Three-index conditions on a few orbitals: H₂BS with B–S at 3.4 Å, (9e, 9o)

The model geometry is planar C2v, with these bond lengths in Å: B–S 1.72; each B–H 1.21. Angle: H1–B–H2 121°. From there B–S is set to 3.4 Å, the pieces moving rigidly. H is the Coulomb Hamiltonian of 9 electrons in the 9 natural orbitals of a ²B₂ CASSCF/cc-pVDZ solution, with 7 inner orbitals (5 a₁, 1 b₁, 1 b₂) kept full. This finite model is defined by its integrals in double precision, and its lower bounds say nothing about the continuum.

Orbitals (C2v labels; main atomic weights):
1 (b₁): S 3pπ
2 (b₂): σ(B–H); B 2p 50%, H 1s 49%
3 (a₁): σ(B–H); H 1s 48%, B 2s 45%
4 (a₁): σ(B–S); S 3p 58%, B 2p 33%
5 (b₂): S 3p
6 (a₁): σ*(B–S); S 3p 42%, B 2p 42%
7 (a₁): σ*(B–H); H 1s 49%, B 2s 31%
8 (b₂): σ*(B–H); H 1s 50%, B 2p 46%
9 (b₁): B 2pπ

The determinant Φ with occupations |222210000⟩ and unpaired spins up lies at −423.1655 hartree. E is H's lowest doublet eigenvalue, in millihartree (mEh) from there, and −E will be called the correlation energy. On which orbitals must T1 and T2′ be imposed to mend the DQG lower bound?

Energy bounds are rounded outwards (lower ones down, upper ones up). The gaps and percentages that follow come from the printed numbers.

⟨H⟩ is linear in the one- and two-electron density matrices (the moments), so its minimum under conditions that every state obeys is a lower bound, here certified in interval arithmetic. The minimizing moments are called the optimum. With annihilators a, occupations n = a†a and their total N, ⟨B†B⟩ ≥ 0 for any linear combination B of monomials aa (D), a†a† (Q) or a†a (G). For aaa (T1) or a†aa (T2), the three-electron terms cancel in ⟨B†B + BB†⟩ ≥ 0. T2′ is ⟨B†B + CC†⟩ ≥ 0, where C is of type a†aa and B adds single annihilators to it. With S_z = S = 1/2, the sum rules are ⟨X(N↑ − 5)⟩ = ⟨X(N↓ − 4)⟩ = ⟨XS₊⟩ = 0 for X = 1 or a†a.

Full CI (2,252 ²B₂ functions) gives a state Ψ with the leading weights |222210000⟩ 0.667, |222012000⟩ 0.188, |222111000⟩ 0.116, |211210110⟩ 0.0043, |220210002⟩ 0.0025, |202210020⟩ 0.0024 and occupations 1.996, 1.977, 1.976, 1.489, 1.000, 0.511, 0.019, 0.018, 0.014. Another doublet lies only about 2.6 mEh higher, so an optimum may resemble a mixture of states more than Ψ. Ψ proves E ≤ −123.798 and is numerically exact, so a lower bound's gap to that is its own slack. DQG gives E ≥ −136.58 in 6.7 s, a gap of 12.782 mEh, or 10% of the correlation energy.

Restricted to k orbitals, T1 and T2′ are matrices with one row for each operator, or C(2k,3) + 2k C(2k,2) + 2k rows. The DQG optimum, with (uncertified) occupations 1.950, 1.966, 1.966, 1.520, 1.025, 0.486, 0.026, 0.024, 0.037, violates them by over 10⁻⁵ on 16 of the 36 pairs, 74 of the 84 triples and 126 of the 126 quadruples of orbitals. An eigenvalue is the least value of a condition's mean square over B with coefficients of norm 1. Each line below adds the conditions on one of the most violated sets to DQG, or on all sets of a size at once, as separate matrices.
orbitals | rows | lowest eigenvalue | E ≥ | DQG gap closed
{4,7} | 32 | −0.0055 | −136.55 | 0.2%
{6,7} | 32 | −0.0041 | −136.55 | 0.2%
{3,4,7} | 116 | −0.0064 | −136.26 | 2.5%
{1,4,5} | 116 | −0.0063 | −136.53 | 0.4%
{4,6,7} | 116 | −0.0061 | −136.52 | 0.5%
{1,4,6,9} | 288 | −0.011 | −136.03 | 4.3%
{1,4,5,6} | 288 | −0.0093 | −136.45 | 1.0%
{3,4,6,7} | 288 | −0.0088 | −135.23 | 11%
{2,3,4,9} | 288 | −0.0087 | −135.82 | 5.9%
all pairs | 1152 | – | −136.19 | 3.1%

Now grow the best of those quadruples, 3 [σ(B–H)], 4 [σ(B–S)], 6 [σ*(B–S)] and 7 [σ*(B–H)], by adding each time the orbital that exposes the lowest eigenvalue. The DQG optimum violates T1 on the set. For B = a₇↓a₆↓a₃↓ (braces are anticommutators), {B†, B} = n₃↓n₆↓n₇↓ + (1−n₃↓)(1−n₆↓)(1−n₇↓) = 1 − n₃↓ − n₆↓ − n₇↓ + n₃↓n₆↓ + n₃↓n₇↓ + n₆↓n₇↓ has the mean 0.006 in Ψ, but −0.002 in that optimum.
The DQG optimum violates T2′ on the set. For B = a†₇↓a₇↑a₄↓, {B†, B} = n₄↓n₇↑(1−n₇↓) + (1−n₄↓)(1−n₇↑)n₇↓ = n₇↓ + n₄↓n₇↑ − n₄↓n₇↓ − n₇↑n₇↓ has the mean 0.004 in Ψ, but −0.005 in that optimum. With 288 rows on {3,4,6,7} (6.7 s), E ≥ −135.23: 11% of the DQG gap is closed.

Adding orbital 1, 2, 5, 8 or 9 would expose an eigenvalue of −0.0040, −0.0077, −0.0074, −0.0049 or −0.0048, so 2 [σ(B–H)] is next. The previous optimum violates T1 on the enlarged set. Take B₁ = a₇↓a₄↑a₂↓, B₂ = a₇↓a₃↑a₂↓ and B₃ = a₇↓a₆↑a₂↓.
rounded mean of | Ψ | optimum
{B₁†, B₁} = n₂↓n₄↑n₇↓ + (1−n₂↓)(1−n₄↑)(1−n₇↓) = 1 − n₂↓ − n₄↑ − n₇↓ + n₂↓n₄↑ + n₂↓n₇↓ + n₄↑n₇↓ | 0.0052 | 0.0130
{B₂†, B₂} = n₂↓n₃↑n₇↓ + (1−n₂↓)(1−n₃↑)(1−n₇↓) | 0.0049 | 0.0053
{B₃†, B₃} = n₂↓n₆↑n₇↓ + (1−n₂↓)(1−n₆↑)(1−n₇↓) | 0.0059 | 0.0016
{B₁†, B₂} = [n₂↓n₇↓ − (1−n₂↓)(1−n₇↓)]a†₄↑a₃↑ = −(1 − n₂↓ − n₇↓)a†₄↑a₃↑ | −0.0006 | −0.0033
{B₁†, B₃} = [n₂↓n₇↓ − (1−n₂↓)(1−n₇↓)]a†₄↑a₆↑ = −(1 − n₂↓ − n₇↓)a†₄↑a₆↑ | 0.0000 | 0.0045
{B₂†, B₃} = [n₂↓n₇↓ − (1−n₂↓)(1−n₇↓)]a†₃↑a₆↑ = −(1 − n₂↓ − n₇↓)a†₃↑a₆↑ | 0.0003 | 0.0021
For B = B₁ + B₂ − 2B₃, the last column gives ⟨B†B + BB†⟩ = 0.0130 + 0.0053 + 4×0.0016 − 2×0.0033 − 4×0.0045 − 4×0.0021 = −0.0083, against 0.0313 in Ψ.
The previous optimum violates T2′ on the enlarged set. Take B₁ = a†₃↓a₄↑a₂↑ and B₂ = a†₂↓a₄↑a₃↑.
rounded mean of | Ψ | optimum
{B₁†, B₁} = n₂↑(1−n₃↓)n₄↑ + (1−n₂↑)n₃↓(1−n₄↑) = n₃↓ − n₂↑n₃↓ + n₂↑n₄↑ − n₃↓n₄↑ | 0.0072 | 0.0051
{B₂†, B₂} = (1−n₂↓)n₃↑n₄↑ + n₂↓(1−n₃↑)(1−n₄↑) | 0.0075 | 0.0004
{B₁†, B₂} = −[n₄↑ + (1−n₄↑)]a†₂↑a†₂↓a₃↓a₃↑ = −a†₂↑a†₂↓a₃↓a₃↑ | −0.0049 | −0.0055
In the last column the cross term's size exceeds the Cauchy–Schwarz limit √(0.0051×0.0004) = 0.0014. For B = B₁ + B₂, ⟨B†B + BB†⟩ = 0.0051 + 0.0004 − 2×0.0055 = −0.0055, against 0.0049 in Ψ. With 580 rows on {2,3,4,6,7} (3.9 s), E ≥ −133.86: 21% of the DQG gap is closed.

Adding orbital 1, 5, 8 or 9 would expose an eigenvalue of −0.0039, −0.0088, −0.010 or −0.0089, so 8 [σ*(B–H)] is next. The previous optimum violates T1 on the enlarged set. For B = a₈↓a₆↓a₂↓, {B†, B} = n₂↓n₆↓n₈↓ + (1−n₂↓)(1−n₆↓)(1−n₈↓) = 1 − n₂↓ − n₆↓ − n₈↓ + n₂↓n₆↓ + n₂↓n₈↓ + n₆↓n₈↓ has the mean 0.004 in Ψ, but −0.002 in that optimum.
The previous optimum violates T2′ on the enlarged set. For B = a†₄↓a₈↓a₂↓, {B†, B} = n₂↓(1−n₄↓)n₈↓ + (1−n₂↓)n₄↓(1−n₈↓) = n₄↓ − n₂↓n₄↓ + n₂↓n₈↓ − n₄↓n₈↓ has the mean 0.005 in Ψ, but −0.003 in that optimum. With 1,024 rows on {2,3,4,6,7,8} (8.8 s), E ≥ −127.58: 70% of the DQG gap is closed.

Adding orbital 1, 5 or 9 would expose an eigenvalue of −0.0022, −0.0080 or −0.0044, so 5 [S 3p] is next. With 1,652 rows on {2,3,4,5,6,7,8} (22 s), E ≥ −127.09: 74% of the DQG gap is closed.

Adding orbital 1 or 9 would expose an eigenvalue of −0.0016 or −0.0051, so 9 [B 2pπ] is next. With 2,496 rows on {2,3,4,5,6,7,8,9} (43 s), E ≥ −125.493: 87% of the DQG gap is closed.

Orbital 1 [S 3pπ] comes last. With 3,588 rows on {1,2,3,4,5,6,7,8,9} (44 s), E ≥ −124.111: 98% of the DQG gap is closed, and 0.313 mEh (0.25% of the correlation energy) is left.

So 6 of the 9 orbitals, with 29% of the rows, bring 72% of what all 9 gain.